Two-mode Rabi model with a Stark term and a cross-Kerr term: lowest level of a sector

A doublet (σz = ±1, σ₊ = σ₋† = |↑⟩⟨↓|) couples to untruncated oscillators a and b. In units of a's quantum,
H = a†a + b†b + σz + 0.1σz a†a + 0.25a†a b†b + 0.3(ab + a†b†)(σ₊ + σ₋).
Enclose the lowest energy E among the states that H connects to |0,0,↓⟩ (no quanta in a, none in b).

Bounds are rounded outwards (lower ones down, upper ones up). Gaps, misses and percentage errors come from the printed numbers.

abσ₊ annihilates |0,0,↓⟩, and a†b†σ₊ and a†b†σ₋ alternately generate |0,0,↓⟩, |1,1,↑⟩, |2,2,↓⟩, |3,3,↑⟩, |4,4,↓⟩, …. In this chain d(n) = ⟨n|H|n⟩ and β(n) = ⟨n−1|H|n⟩², counting sites from 0.
|2j,2j,↓⟩: d(2j) = 2j + 2j − 1 − 0.1(2j) + 0.25(2j)² = j² + 3.8j − 1, β(2j) = 0.09(2j)².
|2j+1,2j+1,↑⟩: d(2j+1) = (2j+1) + (2j+1) + 1 + 0.1(2j+1) + 0.25(2j+1)² = j² + 5.2j + 3.35, β(2j+1) = 0.09(2j+1)².
Thus d = −1, 3.35, 3.8, 9.55, 10.6, 17.75, 19.4, 27.95, … and β = 0, 0.09, 0.36, 0.81, 1.44, 2.25, 3.24, 4.41, ….

For any weight q > 0, a link can lower the energy by at most qψ(n)² + (β/q)ψ(n−1)², by a completed square. So H ≥ diag R, with R(n) = d(n) − q(n) − β(n+1)/q(n+1) and q(0) = 0. The weights q(2j) = 2j and q(2j+1) = 3(2j+1) give
R(2j) = j² + 3.8j − 1 − 2j − 0.03(2j+1) = j² + 1.74j − 1.03,
R(2j+1) = j² + 5.2j + 3.35 − 3(2j+1) − 0.09(2j+2) = j² − 0.98j + 0.17.
So R = −1.03, 0.17, 1.71, 0.19, 6.45, … and E ≥ R(0) = −1.03.

Now keep sites 0 to 3 exact. For the tail, q(2j) = 2(2j) and q(2j+1) = 2(2j+1) give
R(2j) = j² + 3.8j − 1 − 2(2j) − 0.045(2j+1) = j² − 0.29j − 1.045,
R(2j+1) = j² + 5.2j + 3.35 − 2(2j+1) − 0.045(2j+2) = j² + 1.11j + 1.26.
Beyond site 3, R(n) ≥ R(4) = 2.375 ≥ x = −1.0211, so there the pivots of H − x, eliminated inwards by p(n) = d(n) − x − β(n+1)/p(n+1), are at least q(n). From q(4) = 8, rounding down:
p(3): 10.5711 − 1.44/8 → 10.3911
p(2): 4.8211 − 0.81/10.3911 → 4.7431
p(1): 4.3711 − 0.36/4.7431 → 4.2952
p(0): 0.0211 − 0.09/4.2952 → 0.0001
All are positive, so E ≥ −1.0211. The state ψ = (100, −7, 1) has Σψ² = 10050 and Σdψ² = −10000 + 164.15 + 3.8 = −9832.05, and the links subtract 2(700√0.09 + 7√0.36) ≥ 428.4, so ⟨H⟩ ≤ (−9832.05 − 428.4)/10050 ≤ −1.0209.

The coupling lowers the level by S = d(0) − E ≈ 0.0210. Each row is a separate certificate, whose pivots keep more digits than the worked ones.
last site kept | lower (pivots) | upper (chain cut there) | gap/S | time
1 | −1.02103 | −1.02059 | 0.021 | 4 ms
2 | −1.020959 | −1.020948 | 5.2e-4 | 3 ms
3 | −1.02095434 | −1.02095423 | 5.2e-6 | 4 ms
4 | −1.0209543085 | −1.0209543070 | 7.1e-8 | 5 ms

The bound −1.03 misses by 43% of S, of which 67% is ⟨R⟩ − R(0) and 33% the dropped squares. Uncertified, ⟨a†a⟩ ≈ 0.00501, ⟨b†b⟩ ≈ 0.00501 and ⟨σz⟩ ≈ −0.990.

Second-order perturbation theory about site 0 gives −1 − 0.09/4.35 ≈ −1.020690, which is too high by 1.3% of S. Fourth order adds (0.09/4.35²)(0.09/4.35 − 0.36/4.8) ≈ −0.000258, and the sum, −1.020948, is too high by 0.030% of S. Without the odd links (rotating-wave approximation) the lowest level is the unpaired |0,0,↓⟩, at −1, which is too high by 100% of S.

With the couplings scaled by λ, new round weights, and the miss and S taken from each row's upper bound:
λ | bound from the least R | E | its miss/S
0.25 | −1.001875 | [−1.001295, −1.001294] | 45%
0.5 | −1.00750 | [−1.00519, −1.00518] | 45%
1.5 | −1.0675 | [−1.0480, −1.0479] | 41%
2 | −1.1125 | [−1.0874, −1.0873] | 29%
3 | −1.2700 | [−1.2132, −1.2131] | 27%